Handy–Bessis bounds for the potential −5/r + r⁴ (four dimensions, ℓ = 0)

A particle in four dimensions has H = p² + V(r), with V = −5/r + r⁴ and ħ = 2m = 1. Its angular momentum is ℓ = 0. Bound the lowest level of this sector, E₀.

Bounds, including derived ones, are rounded outwards (lower ones down, upper ones up). Widths come from the printed numbers.

The reduced radial function u obeys −u″ + Uu = Eu, with U = 0.75r⁻² − 5r⁻¹ + r⁴, and vanishes at the origin like r^(3/2). The lowest state has no node, so μₜ = ∫rᵗ Gu dr, with G = r^(3/2), are the moments of a positive measure. For a test function Gh, (H − E)Gh = GR with
  R = −h″ − 3r⁻¹h′ + (r⁴ − 5r⁻¹ − E)h.
At E = E₀, ∫GRu dr = 0. Taking h = rᵗ gives
  μₜ₊₄ − Eμₜ − 5μₜ₋₁ − t(t + 2)μₜ₋₂ = 0
With μ₀ = 1, in terms of E, μ₁, μ₋₁, μ₂ and μ₃,
  μ₄ = E + 5μ₋₁
  μ₅ = 5 + Eμ₁ + 3μ₋₁
  μ₆ = 8 + 5μ₁ + Eμ₂
  μ₇ = 15μ₁ + 5μ₂ + Eμ₃

Their Hankel matrix must be positive, also when weighted by r⁻¹. For instance,
  μ₂μ₄ − μ₃² = Eμ₂ + 5μ₂μ₋₁ − μ₃² ≥ 0
  μ₃μ₅ − μ₄² = −E² + 5μ₃ − 10Eμ₋₁ + Eμ₁μ₃ + 3μ₃μ₋₁ − 25μ₋₁² ≥ 0
Where that fails, some h has R > 0, which the integral above forbids at E₀. At E = −1.8,
  h = r⁴ − 8r³ + 25.7r² − 38.8r + 23.1
  h′ = 4r³ − 24r² + 51.4r − 38.8
  h″ = 12r² − 48r + 51.4
  R = r⁸ − 8r⁷ + 25.7r⁶ − 38.8r⁵ + 24.9r⁴ − 19.4r³ + 62.26r² − 78.34r + 29.98 + 0.9r⁻¹
R is positive for r > 0, with minimum 0.17 at r ≈ 1.05. As h > 0 too, the local energy E + R/h exceeds E, and E₀ > −1.8 (Barta).
At E = −0.8,
  h = r⁴ + 1000r³ − 6000r² + 12300r − 8550
  h′ = 4r³ + 3000r² − 12000r + 12300
  h″ = 12r² + 6000r − 12000
  R = r⁸ + 1000r⁷ − 6000r⁶ + 12300r⁵ − 8549.2r⁴ + 795r³ − 9824r² + 24840r − 20340 + 5850r⁻¹
R is positive for r > 0, with minimum 72 at r ≈ 0.984. Here h changes sign at r ≈ 1.82. Kept only where h < 0, so that hR < 0, the test function is a trial state of energy below E, so E₀ < −0.8.
The table has the best bounds found as more moments are used, each with an exactly checked h. Diagonalization guides the search for E. The interval's width is relative to the first excitation energy in this sector, E₁ − E₀ ≈ 8.75.

moments up to | matrix size | E₀ | width | seconds
r⁴ | 3 | none | — | 0.02
r⁶ | 4 | ≥ −13.1 | — | 0.04
r⁸ | 5 | [−1.62, −0.93] | 0.079 | 0.04
r¹⁰ | 6 | [−1.265, −1.15] | 0.013 | 0.05
r¹² | 7 | [−1.254, −1.234] | 0.0023 | 0.05
r¹⁴ | 8 | [−1.2409, −1.2374] | 4.0×10⁻⁴ | 0.06
r¹⁶ | 9 | [−1.24008, −1.23952] | 6.4×10⁻⁵ | 0.08
r²⁰ | 11 | [−1.239725, −1.239706] | 2.2×10⁻⁶ | 0.1
r²⁴ | 13 | [−1.23971401, −1.23971351] | 5.7×10⁻⁸ | 0.2

With moments up to r⁸: without the matrix weighted by r⁻¹, only E₀ ≥ −1.62 is found. Any positive factor may multiply both the measure and the test function, which changes the recursion. With moments up to r⁸, and factors scaled to the diagonalized state's size:

factor | E₀ | width
exp(−r) | [−1.42, −1.03] | 0.045
exp(−3r) | [−1.61, −1.07] | 0.062
exp(−6r) | [−1.72, 1.4] | 0.36
exp(−0.6r²) | [−1.62, −0.83] | 0.090
exp(−1.4r²) | [−1.52, −1.03] | 0.056
exp(−3r²) | [−193.1, 0.8] | 22

With the factor exp(−r),
  R = −h″ + (2 − 3r⁻¹)h′ + (r⁴ − 1 − 2r⁻¹ − E)h
  μₜ₊₄ − [1 + E]μₜ + 2(t − 1)μₜ₋₁ − t(t + 2)μₜ₋₂ = 0
At E = −1.5,
  h = r⁴ + 20r³ − 300r + 447
  h′ = 4r³ + 60r² − 300
  h″ = 12r² + 120r
  R = r⁸ + 20r⁷ − 300r⁵ + 447.5r⁴ + 16r³ + 56r² − 450r + 223.5 + 6r⁻¹
R is positive for r > 0, with minimum 4.4 at r ≈ 0.798. Also h > 0, so E₀ > −1.5.
At E = −1.18,
  h = r⁶ + 20r⁵ − 110r⁴ + 120r³ − 50r² + 604r − 928
  h′ = 6r⁵ + 100r⁴ − 440r³ + 360r² − 100r + 604
  h″ = 30r⁴ + 400r³ − 1320r² + 720r − 100
  R = r¹⁰ + 20r⁹ − 110r⁸ + 120r⁷ − 49.82r⁶ + 617.6r⁵ − 835.8r⁴ − 1338.4r³ + 3111r² − 1791.28r + 232.96 + 44r⁻¹
R is positive for r > 0, with minimum 0.36 at r ≈ 0.555. Here h changes sign at r ≈ 2.16, so E₀ < −1.18.

moments up to | E₀ with this factor | width | seconds
r⁴ | none | — | 0.02
r⁶ | [−1.72, 2.8] | 0.52 | 0.04
r⁸ | [−1.42, −1.03] | 0.045 | 0.03
r¹⁰ | [−1.283, −1.199] | 0.0096 | 0.03
r¹² | [−1.248, −1.231] | 0.0019 | 0.03
r¹⁴ | [−1.2413, −1.2384] | 3.3×10⁻⁴ | 0.04
r¹⁶ | [−1.23994, −1.23944] | 5.7×10⁻⁵ | 0.07
r²⁰ | [−1.239721, −1.239705] | 1.8×10⁻⁶ | 0.1
r²⁴ | [−1.23971394, −1.23971350] | 5.0×10⁻⁸ | 0.2

Together, these bounds put E₀ in [−1.23971394, −1.23971351].

Perturbation theory about the Coulomb potential −9/r, whose lowest state is r^(3/2) exp(−3r), multiplies that state by 1 + h₁ + h₂ + …, with
  h₁ = (2880r − 175r² − 140r³ − 105r⁴ − 72r⁵)/2160
  h₂ = (482704075r² − 78444100r³ − 48021225r⁴ − 26780040r⁵ − 13221810r⁶ + 7576200r⁷ + 3382155r⁸ + 1254960r⁹ + 326592r¹⁰)/587865600
Its partial sums, of the terms as rounded, compare with the best bounds on E₀ as follows.

order | energy term | sum | (sum − nearer bound)/(E₁ − E₀)
0 and 1 | −19/54 ≈ −0.352 | −0.352 | 0.10
2 | ≈ −1.236 | −1.588 | −0.040
3 | ≈ 1.475 | −0.113 | 0.13
4 | ≈ −21.786 | −21.899 | −2.4
5 | ≈ 740.319 | 718.420 | 82

Let E* be the lowest level for ℓ = 1. With test functions r^(5/2) exp(−r) h,
  R = −h″ + (2 − 5r⁻¹)h′ + (r⁴ − 1 − E)h
  μₜ₊₄ − [1 + E]μₜ + 2tμₜ₋₁ − t(t + 4)μₜ₋₂ = 0
  μ₄ = 1 + E
  μ₅ = −2 + μ₁ + Eμ₁ + 5μ₋₁
  μ₆ = 12 − 4μ₁ + μ₂ + Eμ₂
At E = 4.05,
  h = r⁶ − 9.5r⁵ + 33.5r⁴ − 51.8r³ + 33.1r² − 18.5r + 24.01
  h′ = 6r⁵ − 47.5r⁴ + 134r³ − 155.4r² + 66.2r − 18.5
  h″ = 30r⁴ − 190r³ + 402r² − 310.8r + 66.2
  R = r¹⁰ − 9.5r⁹ + 33.5r⁸ − 51.8r⁷ + 28.05r⁶ + 41.475r⁵ − 300.165r⁴ + 957.09r³ − 1549.955r² + 1313.625r − 555.4505 + 92.5r⁻¹
R is positive for r > 0, with minimum 0.043 at r ≈ 1.22. Also h > 0, so E* > 4.05.
At E = 4.5,
  h = r⁴ − 7r³ + 16r² − 10.9r − 2.35
  h′ = 4r³ − 21r² + 32r − 10.9
  h″ = 12r² − 42r + 32
  R = r⁸ − 7r⁷ + 16r⁶ − 10.9r⁵ − 7.85r⁴ + 46.5r³ − 162r² + 270.95r − 200.875 + 54.5r⁻¹
R is positive for r > 0, with minimum 0.083 at r ≈ 1.48. Here h changes sign at r ≈ 2.20, so E* < 4.5.
Moments up to r²⁴ put E* in [4.1104000, 4.11040176], and E* − E₀ in [5.35011351, 5.35011570].